Ising model on the ruby lattice, with J₁, J₂, J₃, J₅, J₆ and J₇

The infinite ruby lattice has sites (−1,−1), (2,−1), (1,1), (3,1), (−1,2), (1,3), repeated with periods (5,0) and (0,5), with metric R² = x² + xy + y². Each site has a spin σ = ±1, and H = Σ J σᵢσⱼ, counting each pair once, with couplings labelled by symmetry class.

class | R² | example | pairs per site
1 | 3 | (2,−1) to (1,1) | 1
2 | 4 | (1,1) to (3,1) | 1
3 | 7 | (4,−1) to (1,1) | 1
5 | 12 | (−1,−1) to (1,1) | 1/2
6 | 13 | (1,1) to (4,2) | 2
7 | 19 | (1,−2) to (3,1) | 2

Bound the ground-state energy per site, E₀, for (J₁, J₂, J₃, J₅, J₆, J₇) = (12, 6, 13, 4, 9, 11), (12, −9, 13, −4, −6, 2), (4, −4, −4, 1, 1, 2), (5, 3, 4, −3, −1, 2) and (−8, −5, 5, 5, 3, 7).

With spatial averages C = ⟨σᵢσⱼ⟩, the energy per site is E = J₁C₁ + J₂C₂ + J₃C₃ + (1/2)J₅C₅ + 2J₆C₆ + 2J₇C₇. An inequality that holds in every state of a small cluster can be averaged over all the cluster's symmetry images. That makes it a linear constraint on these moments in any configuration, periodic or not. Below, a, b, c, … are the values on a cluster's sites, in order, and brackets give the classes of their pairs. Each step adds a constraint that the last optimum violates, and minimizes E again. The steps were picked from a wider search, with the final certificate known.

For (12, 6, 13, 4, 9, 11), E = 12C₁ + 6C₂ + 13C₃ + 2C₅ + 18C₆ + 22C₇. Term by term, E ≥ −73 at the moments (C₁, C₂, C₃, C₅, C₆, C₇) = (−1, −1, −1, −1, −1, −1).
On the triangle a (4,−1), b (1,1), c (2,4) [ab in class 3; bc in 6; ac in 7], ⟨(a+b+c)²⟩ = 3 + 2C₃ + 2C₆ + 2C₇ ≥ 1, as the sum is odd, so L₁ = 1 + C₃ + C₆ + C₇ ≥ 0. It was −2 at the last optimum; now linear programming gives E ≥ −47 at (−1, −1, 1, −1, −1, −1).
On the triangle a (2,−1), b (1,1), c (4,2) [ab in 1; bc in 6; ac in 7], (a+b+c)² ≥ 1 gives L₂ = 1 + C₁ + C₆ + C₇ ≥ 0. It was −2; now E ≥ −37 at (−1, −1, −1, −1, 1, −1).
On (4,−1), (1,1), (−1,2) [bc in 1; ab in 3; ac in 7], (a+b+c)² ≥ 1 gives L₃ = 1 + C₁ + C₃ + C₇ ≥ 0. It was −2; now E ≥ −30 at (0, −1, 0, −1, 0, −1).
On (2,−1), (−2,1), (1,3) [ab in 5; ac in 6; bc in 7], (a+b+c)² ≥ 1 gives L₄ = 1 + C₅ + C₆ + C₇ ≥ 0. It was −1; now E ≥ −29 at (−1, −1, −1, −1, −1, 1).
On (1,1), (4,2), (2,4) [bc in 2; ab, ac in 6], (a+b+c)² ≥ 1 gives L₅ = 1 + C₂ + 2C₆ ≥ 0. It was −2; now E ≥ −28 at (0, −1, 0, 0, 0, −1).
On (4,−1), (−1,2), (2,4) [all pairs in class 7], (a+b+c)² ≥ 1 gives L₆ = 1 + 3C₇ ≥ 0. It was −2; now E ≥ −73/3 at (−1/3, −1/3, −1/3, −1/3, −1/3, −1/3).
On a (4,−1), b (1,1), c (3,1), d (−1,2), e (2,4) [ac, bd in 1; bc in 2; ab, ce in 3; be, cd in 6; ad, ae, de in 7], ⟨(a+b+c+d+e)²⟩ = 5 + 4C₁ + 2C₂ + 4C₃ + 4C₆ + 6C₇ ≥ 1, so L₇ = 2 + 2C₁ + C₂ + 2C₃ + 2C₆ + 3C₇ ≥ 0. It was −4/3; now E ≥ −52/3 at (0, 1/3, 0, 0, −2/3, −1/3).
The certificate is E + 52/3 = (5/2)L₁ + (3/2)L₂ + 2L₄ + (3/4)L₅ + (1/12)L₆ + (21/4)L₇, in which no term is negative. From above, a search of periodic cells suggests σ = −1 only where y ≡ 1, 2, 3, 7, 8, 9, 14, 16 mod 20 (24-site cell). Per cell 12 of 24, 8 of 24, 12 of 24, 6 of 12, 40 of 48 and 32 of 48 pairs are antiparallel, which matches the optimum, so E₀ = −52/3.
Relative to the ordering energy (a uniformly random configuration’s energy minus this one’s), 52/3, the gap went 321%, 171%, 113%, 73%, 67%, 62%, 40%, 0, and dropping one constraint reopens it to 13% (L₁), 5.8% (L₂), 12% (L₄), 5.8% (L₅), 0.96% (L₆) or 40% (L₇). For general couplings the multipliers are (2J₃ + 4J₆ − 2J₁ − 4J₂ − J₅)/4 on L₁, (2J₁ − 4J₂ − 2J₃ − J₅ + 4J₆)/4 on L₂, J₅/2 on L₄, (4J₂ + 4J₆ − 2J₁ − 2J₃ − J₅)/8 on L₅, (4J₂ + 16J₇ − 6J₁ − 6J₃ − 3J₅ − 4J₆)/24 on L₆ and (2J₁ + 4J₂ + 2J₃ + J₅ − 4J₆)/8 on L₇. Varying J₅ alone, the proof holds for 0 ≤ J₅ ≤ 14/3. Above 14/3 the structure is beaten by σ = −1 only where x ≡ 1, 3 mod 5 (6-site cell), with moments (−1, 1, −1, −1, −1, 1).

For (12, −9, 13, −4, −6, 2), E = 12C₁ − 9C₂ + 13C₃ − 2C₅ − 12C₆ + 4C₇. With L₁ to L₇, E ≥ −44 at (−1, 1, −1, 1, 1, 1).
On (1,1), (4,2), (1,3) [ac in 2; bc in 3; ab in 6], (b+c−a)² ≥ 1 gives L₈ = 1 − C₂ + C₃ − C₆ ≥ 0. It was −2; now E ≥ −26 at (−1, 1/3, 1/3, 1, 1, −1/3).
On (1,1), (3,1), (−1,2) [ac in 1; ab in 2; bc in 6], (a−b+c)² ≥ 1 gives L₉ = 1 + C₁ − C₂ − C₆ ≥ 0. It was −4/3, but (−1, −1, −1, 1, 1, 1) still reaches −26.
On the sites of L₂, (a+b−c)² ≥ 1 gives L₁₀ = 1 + C₁ − C₆ − C₇ ≥ 0. It was −2; now E ≥ −62/3 at (−1/3, −1/3, −1/3, 1, 1, −1/3).
On the sites of L₄, (b+c−a)² ≥ 1 gives L₁₁ = 1 − C₅ − C₆ + C₇ ≥ 0. It was −4/3; now E ≥ −102/5 at (−3/5, 1/5, −3/5, 1, 1/5, 1/5).
On a (2,−1), b (−2,1), c (−1,2), d (1,1) [bc, cd, da in 1; ab in 5], one of a = b, b ≠ c, c ≠ d, d ≠ a must fail. Their failure rates obey (1 − C₅)/2 + 3(1 + C₁)/2 ≥ 1, or L₁₂ = 2 + 3C₁ − C₅ ≥ 0. It was −4/5; now E ≥ −39/2 at (−1/2, 0, −1/2, 1/2, 1/2, 0).
On a (2,−1), b (4,−1), c (1,1), d (3,1), e (1,3) [ac, bd in 1; ab, cd, ce, de in 2; ad, bc in 3; ae, be in 6], ⟨(a+b+c+d−e)²⟩ = 5 + 4C₁ + 4C₃ − 4C₆ ≥ 1, so L₁₃ = 1 + C₁ + C₃ − C₆ ≥ 0. It was −1/2; now E ≥ −128/7 at (−3/7, 3/7, −3/7, 5/7, 1/7, −1/7).
On a (1,−2), b (2,−1), c (4,−1), d (1,1), e (3,1), f (−1,2), g (1,3), add these lines, whose means follow the arrows:
  ab + bd + df → 3C₁
  −(dg + eg) → −2C₂
  be + cd → 2C₃
  −af → −C₅
  −(ac + bg + cg + ef) → −4C₆
  ae + cf → 2C₇
Over 2⁷ states the least sum is −4, so L₁₄ = 4 + 3C₁ − 2C₂ + 2C₃ − C₅ − 4C₆ + 2C₇ ≥ 0. It was −4/7; now E ≥ −18 at (−1/2, 1/2, −1/2, 1/2, 0, 0).
The certificate is E + 18 = 3L₃ + 7L₈ + L₉ + (3/2)L₁₂ + 2L₁₃ + (1/2)L₁₄. Take σ = −1 only at (−1,−3), (−3,−1), (−1,−1), (1,1), (3,1), (1,3), (6,3), (3,6), (6,6), with periods (10,0), (0,10) (24-site cell). Per cell 18 of 24, 6 of 24, 18 of 24, 3 of 12, 24 of 48 and 24 of 48 pairs are antiparallel, which matches the optimum, so E₀ = −18.
Relative to the ordering energy, 18, the gap went 144%, 44%, 44%, 15%, 13%, 8.3%, 1.6%, 0, and dropping one constraint reopens it to 2.6% (L₃), 26% (L₈), 5.6% (L₉), 11% (L₁₂), 4.4% (L₁₃) or 1.6% (L₁₄). For general couplings the multipliers are (2J₁ − 2J₂ + 2J₃ + 3J₅ + 8J₆ + 8J₇)/8 on L₃, (6J₃ + 8J₆ − 2J₁ − 6J₂ − 3J₅ − 8J₇)/8 on L₈, (2J₁ − 2J₂ − 2J₃ + 3J₅)/4 on L₉, (2J₁ − 2J₂ + 2J₃ − 5J₅ + 8J₆ − 8J₇)/16 on L₁₂, (2J₁ + 6J₂ + 2J₃ + 3J₅ − 8J₆ − 8J₇)/8 on L₁₃ and (2J₂ + 8J₇ − 2J₁ − 2J₃ − 3J₅ − 8J₆)/16 on L₁₄. Varying J₆ alone, the proof holds for −9 ≤ J₆ ≤ −5. Above −5 the structure is beaten by σ = −1 only where x ≡ 1, 3 mod 5 (6-site cell), with moments (−1, 1, −1, −1, −1, 1).

For (4, −4, −4, 1, 1, 2), E = 4C₁ − 4C₂ − 4C₃ + (1/2)C₅ + 2C₆ + 4C₇. With L₁ to L₁₄, E ≥ −23/2 at (−1/3, 1, 1, −1/3, −1/3, −1/3).
On (2,−1), (1,1), (3,1) [ab in 1; bc in 2; ac in 3], (a+b−c)² ≥ 1 gives L₁₅ = 1 + C₁ − C₂ − C₃ ≥ 0. It was −4/3; now E ≥ −43/6 at (1/3, 1, 1/3, 1/3, −1, −1/3).
On the sites of L₈, (a+b−c)² ≥ 1 gives L₁₆ = 1 − C₂ − C₃ + C₆ ≥ 0. It was −4/3; now E ≥ −37/6 at (−1/3, 1, −1/3, −1/3, −1/3, −1/3).
On a (1,−2), b (2,−1), c (−2,1), d (1,1), e (−1,2) [ab, bd, ce, de in 1; ac, ad, be, cd in a further class 4, with R² = 9; ae, bc in 5], ⟨(a+b+c+d+e)²⟩ = 5 + 8C₁ + 4C₅ + 8C₄ ≥ 1, so 1 + 2C₁ + C₅ + 2C₄ ≥ 0. On a (2,−1), b (4,−1), c (1,1), d (3,1), e (−1,2) [ac, bd, ce in 1; ab, cd in 2; ad, bc in 3; ae in 4; de in 6; be in 7], ⟨(b+d+e−a−c)²⟩ = 5 + 2C₁ − 4C₂ − 4C₃ + 2C₆ + 2C₇ − 2C₄ ≥ 1, so 2 + C₁ − 2C₂ − 2C₃ + C₆ + C₇ − C₄ ≥ 0. Adding these two with weights 1 and 2 cancels C₄ and leaves L₁₇ = 5 + 4C₁ − 4C₂ − 4C₃ + C₅ + 2C₆ + 2C₇ ≥ 0. It was −2/3; now E ≥ −35/6 at (−1/3, 1, −1/3, 1/3, −1/3, −1/3).
The certificate is E + 35/6 = (1/2)L₂ + (5/6)L₆ + (3/2)L₁₅ + (1/2)L₁₆ + (1/2)L₁₇. Take σ = −1 only at (2,−1), (3,1), (−1,2), (1,3), (2,4), (3,6), with periods (5,0), (−5,10) (12-site cell). Per cell 8 of 12, 8 of 12, 0 of 12, 2 of 6, 16 of 24 and 16 of 24 pairs are antiparallel, and the moments are (−1/3, −1/3, 1, 1/3, −1/3, −1/3), so E₀ = −35/6.
Relative to the ordering energy, 35/6, the gap went 97%, 23%, 5.7%, 0, and dropping one constraint reopens it to 2.3% (L₂), 21% (L₆), 4.4% (L₁₅), 5.7% (L₁₆) or 5.7% (L₁₇). The simpler choice of σ = −1 only where x + y ≡ 2, 3 mod 5 (6-site cell) has moments (−1/3, −1/3, 1, 1, −1/3, −1/3), so the certificate's nonzero term is L₁₇ = 2/3, and it lies (1/2)·(2/3) = 1/3 above the lower bound.

For (5, 3, 4, −3, −1, 2), E = 5C₁ + 3C₂ + 4C₃ − (3/2)C₅ − 2C₆ + 4C₇. With L₁ to L₁₇, E ≥ −295/36 at (−11/18, −1, 1/9, 1/6, 1/2, −1/3).
On the sites of L₅, (b+c−a)² ≥ 1 gives L₁₈ = 1 + C₂ − 2C₆ ≥ 0. It was −1; now E ≥ −15/2 at (−1/3, −1, −2/3, 1, 0, 1/3).
On (1,1), (3,1), (1,3) [all pairs in class 2], (a+b+c)² ≥ 1 gives L₁₉ = 1 + 3C₂ ≥ 0. It was −2; now E ≥ −121/18 at (−5/9, −1/3, −1/9, 1/3, 1/3, −1/3).
On a (1,−2), b (2,−1), c (4,−1), d (−2,1), e (1,1), f (3,1), g (−1,2), k (1,3), l (−1,4), add:
  3(ab + be + dg + eg) + cf + kl → 14C₁
  3(ef + ek) + 2fk + bc + gl → 10C₂
  3(bf + gk) + ce + el → 8C₃
  −2(ag + bd) → −4C₅
  bk + fg → 2C₆
  2(af + dk) + bl + cg → 6C₇
  ae + de − 2ad → 0, in class 4
Over 2⁹ states the least sum is −12, so L₂₀ = 6 + 7C₁ + 5C₂ + 4C₃ − 2C₅ + C₆ + 3C₇ ≥ 0. It was −4/3; now E ≥ −113/18 at (−1/9, −1/3, −5/9, 1/3, 1/3, −1/3).
The certificate is E + 113/18 = (7/6)L₃ + (1/3)L₆ + (5/6)L₁₁ + (3/2)L₁₃ + (4/9)L₁₉ + (1/3)L₂₀. Take σ = −1 only at (−1,−6), (2,−6), (−2,−4), (1,−4), (6,−4), (8,−4), (−6,−3), (−1,−3), (4,−3), (−6,−1), (2,−1), (−4,1), (−2,1), (1,1), (8,1), (1,3), (6,3), (−6,4), (−3,4), (2,4), (4,4), (−2,6), (6,6), (−6,7), (−4,8), (1,8), (6,8), with periods (15,0), (0,15) (54-site cell). Per cell 30 of 54, 36 of 54, 42 of 54, 9 of 27, 36 of 108 and 72 of 108 pairs are antiparallel, which matches the optimum, so E₀ = −113/18.
Relative to the ordering energy, 113/18, the gap went 31%, 19%, 7.1%, 0, and dropping one constraint reopens it to 8.8% (L₁₁), 1.8% (L₁₃) or 7.1% (L₂₀). Dropping just L₃, L₆ or L₁₉ costs nothing. As C₃ = −5/9 + (10/3)L₃ − L₆ + (2/3)L₁₁ − L₁₃ + (5/9)L₁₉ − (1/3)L₂₀, any configuration within ε of E₀ has −5/9 − 3ε ≤ C₃ ≤ −5/9 + (20/7)ε.

For (−8, −5, 5, 5, 3, 7), E = −8C₁ − 5C₂ + 5C₃ + (5/2)C₅ + 6C₆ + 14C₇. With L₁ to L₂₀, E ≥ −133/6 at (1, 1, −1/3, −1/3, −1/3, −1/3).
On the sites of L₉, (b+c−a)² ≥ 1 gives L₂₁ = 1 − C₁ − C₂ + C₆ ≥ 0. It was −4/3; now E ≥ −331/18 at (1, 1/9, −7/9, −7/9, 1/9, −1/3).
On the sites of L₁₅, (a−b+c)² ≥ 1 gives L₂₂ = 1 − C₁ − C₂ + C₃ ≥ 0. It was −8/9; now E ≥ −31/2 at (1, −1/3, −1/3, −1/3, −1/3, −1/3).
On a (2,−1), b (1,1), c (−1,2), d (−2,1) [ab, bc, cd in 1; da in 5], one of a = b, b = c, c = d, d ≠ a must fail. Their failure rates obey 3(1 − C₁)/2 + (1 + C₅)/2 ≥ 1, or L₂₃ = 2 − 3C₁ + C₅ ≥ 0. It was −4/3; now E ≥ −85/6 at (5/9, 1/9, −1/3, −1/3, −1/3, −1/3).
On the sites of L₂₀, add:
  −2(cf + kl) − 3(ab + be + dg + eg) → −16C₁
  −2(ef + ek) − 3(bc + gl) → −10C₂
  2(bf + ce + el + gk) → 8C₃
  2(ag + bd) → 4C₅
  2(ac + dl) + bk + ck + fg + fl → 8C₆
  ae + de − 2ad → 0, in class 4
Over 2⁹ states the least sum is −14, so L₂₄ = 7 − 8C₁ − 5C₂ + 4C₃ + 2C₅ + 4C₆ ≥ 0. It was −4/3; now E ≥ −155/12 at (1/2, 0, −1/6, −1/6, −1/2, −1/3).
On the sites of L₂₀, add:
  −2(ab + dg) − 4(be + eg) → −12C₁
  4fk − (bc + gl) − 4(ef + ek) → −6C₂
  4(bf + gk) → 8C₃
  2(ag + bd) → 4C₅
  4(bk + fg) + ac + ck + dl + fl → 12C₆
  af + bl + cg + dk → 4C₇
  2bg − 2ad → 0, in class 4
Over 2⁹ states the least sum is −14, so L₂₅ = 7 − 6C₁ − 3C₂ + 4C₃ + 2C₅ + 6C₆ + 2C₇ ≥ 0. It was −2/3; now E ≥ −77/6 at (1/9, 5/9, −1/3, −1/3, −1/3, −1/3).
The certificate is E + 77/6 = L₁ + (1/2)L₄ + (49/12)L₆ + (1/4)L₂₁ + (7/8)L₂₄ + (1/8)L₂₅. Take σ = −1 only at (−6,−6), (2,−6), (4,−6), (7,−6), (4,−3), (−4,−2), (−6,−1), (−3,−1), (2,−1), (4,−1), (−4,1), (1,1), (3,1), (8,1), (−6,2), (1,3), (−4,6), (−2,6), (1,6), (3,6), (−6,7), (4,7), (−4,8), (1,8), with periods (15,0), (0,15) (54-site cell). Per cell 24 of 54, 12 of 54, 36 of 54, 18 of 27, 72 of 108 and 72 of 108 pairs are antiparallel, which matches the optimum, so E₀ = −77/6.
Relative to the ordering energy, 77/6, the gap went 73%, 43%, 21%, 10%, 0.65%, 0, and dropping one constraint reopens it to 2.2% (L₄), 64% (L₆), 0.43% (L₂₁), 2.6% (L₂₄) or 0.65% (L₂₅). Dropping just L₁ costs nothing. The simpler choice of σ = −1 only where y ≡ 1, 2, 8, 9 mod 10 (12-site cell) has moments (1, −1/3, −1/3, 1, −1/3, −1/3), so the certificate's nonzero term is L₄ = 4/3, and it lies (1/2)·(4/3) = 2/3 above the lower bound.

The searches whose results were kept took 1 s.